Moment bounds for a triangle of two-orbital ions with seven electrons

The cluster has six orbitals and seven electrons, with model parameters in eV:
- ions A, B and C: orbitals a and b at ε = 0; U = 2, J = 0.3
Each atom has Σ εᵢnᵢ + U Σ nᵢ↑nᵢ↓, plus Kanamori's (U − 5J/2)nᵢnⱼ − 2J Sᵢ·Sⱼ + J(c†ᵢ↑c†ᵢ↓cⱼ↓cⱼ↑ + h.c.) for each pair of its orbitals. The hopping −t Σσ (c†ᵢσ cⱼσ + h.c.) has t = 0.2 for A(a)–B(a), B(a)–C(a) and A(a)–C(a); t = 0.05 for A(b)–B(b), B(b)–C(b) and A(b)–C(b).

E(S) is this finite model's lowest energy with total spin S, measured from 6.7 eV, the rounded minimum without hopping. Do high-degree operators on single atoms or bilinears between atoms give the better lower bound?

Bounds are rounded outwards (lower ones down, upper ones up, after a tiny safety margin that can shift even round values). Gaps and percentages come from the printed numbers.

Writing n(s) for n electrons with spin s, the interacting atoms have these lowest energies at and near their fillings:
- A, B and C: 1(1/2) at 0; 2(0) at 1.7; 2(1) at 1.1; 3(1/2) at 4.5; 4(0) at 9

Without hopping, a lowest state has 2(1) on A, 2(1) on B and 3(1/2) on C, at 1.1 + 1.1 + 4.5. With it, numerical eigenvectors give E(1/2) ≤ −0.2663, E(3/2) ≤ −0.3426 and E(5/2) ≤ −0.3999. For certified lower bounds we minimize ⟨H⟩ over symmetric moments that make ⟨X†Y⟩ positive semidefinite for X and Y in one list for the whole cluster, in a state annihilated by Σnᵢ − 7, by the total Sᶻ − S and S⁺, and by operators that lead to an impossible sector. The list always has 1, c, c† and the bilinears within each atom.

One route adds the bilinears between atoms, which gives the D, Q and G conditions. The other makes each interacting atom's density matrix positive, and adds the spin-½ parts of its cubic operators c†cc and quintic ones c†c†ccc, with adjoints, in which just one orbital, a hopping one, appears an odd number of times. For example, with A's orbitals numbered in order, the commutator of c₁↑ with that atom's energy is 2n₁↓c₁↑ + 1.1n₂↑c₁↑ + 1.4n₂↓c₁↑ − 0.3S⁻₂c₁↓ + 0.3c†₁↓c₂↓c₂↑. Spin dressing adds Sᶻc↑ + S⁻c↓, with an ion's spin and another atom's hopping electron.

constraints | moments for each S | seconds | E(1/2) ≥ | E(3/2) ≥ | E(5/2) ≥ | gap/|E(3/2)|
atomic density matrices | 51, 51, 51 | 0.3 | −0.701 | −0.701 | −0.4001 | 105%
those + cubic | 107, 107, 107 | 0.6 | −0.517 | −0.478 | −0.4001 | 40%
those + cubic + quintic | 227, 227, 227 | 0.9 | −0.495 | −0.465 | −0.4001 | 36%
DQG | 108, 108, 108 | 0.4 | −0.588 | −0.523 | −0.4001 | 53%
DQG + atomic density matrices | 113, 113, 113 | 0.9 | −0.387 | −0.3531 | −0.4001 | 3.1%
both routes | 273, 273, 273 | 1.4 | −0.385 | −0.3491 | −0.4001 | 1.9%
both + spin dressing | 343, 343, 343 | 2.3 | −0.3510 | −0.3489 | −0.4001 | 1.8%

For the quartet, which hopping takes down to −0.343 eV, DQG leaves 1.5 times the gap that the atomic route does. The trial states put the quartet 57.3 meV above the sextet, and the table proves at least 51 meV. These are some uncertified optimal moments for S = 3/2, each rounded on its own, where a hop is Σσ (c†c + h.c.).

mean of | first row | with cubic | DQG | last row | trial state, symmetrized
electrons in A(a) | 1.000 | 1.263 | 1.194 | 1.323 | 1.333
electrons in A(b) | 1.333 | 1.070 | 1.139 | 1.010 | 1.000
spin squared on A | 1.583 | 1.578 | 1.526 | 1.551 | 1.556
hop A(a)–B(a) | 1.000 | 0.736 | 0.400 | 0.601 | 0.599
hop A(b)–B(b) | 0.667 | 0.275 | 0.220 | 0.148 | 0.096
spin product of A and B | −0.167 | −0.164 | −0.138 | −0.150 | −0.153

Scaling every hopping changes the comparison as follows, leaving out S = 5/2 (within 1 meV throughout).

S | factor | E(S) ≤ | with cubic | gap | DQG | gap
1/2 | 0.25 | −0.0548 | −0.1265 | 131% | −0.389 | 610%
1/2 | 0.5 | −0.1185 | −0.255 | 115% | −0.440 | 271%
1/2 | 2 | −0.6180 | −1.075 | 74% | −0.970 | 57%
1/2 | 4 | −1.7058 | −2.319 | 36% | −1.991 | 17%
3/2 | 0.25 | −0.0783 | −0.1180 | 51% | −0.379 | 384%
3/2 | 0.5 | −0.1623 | −0.2371 | 46% | −0.411 | 153%
3/2 | 2 | −0.7357 | −0.979 | 33% | −0.860 | 17%
3/2 | 4 | −1.8193 | −2.144 | 18% | −1.8713 | 2.9%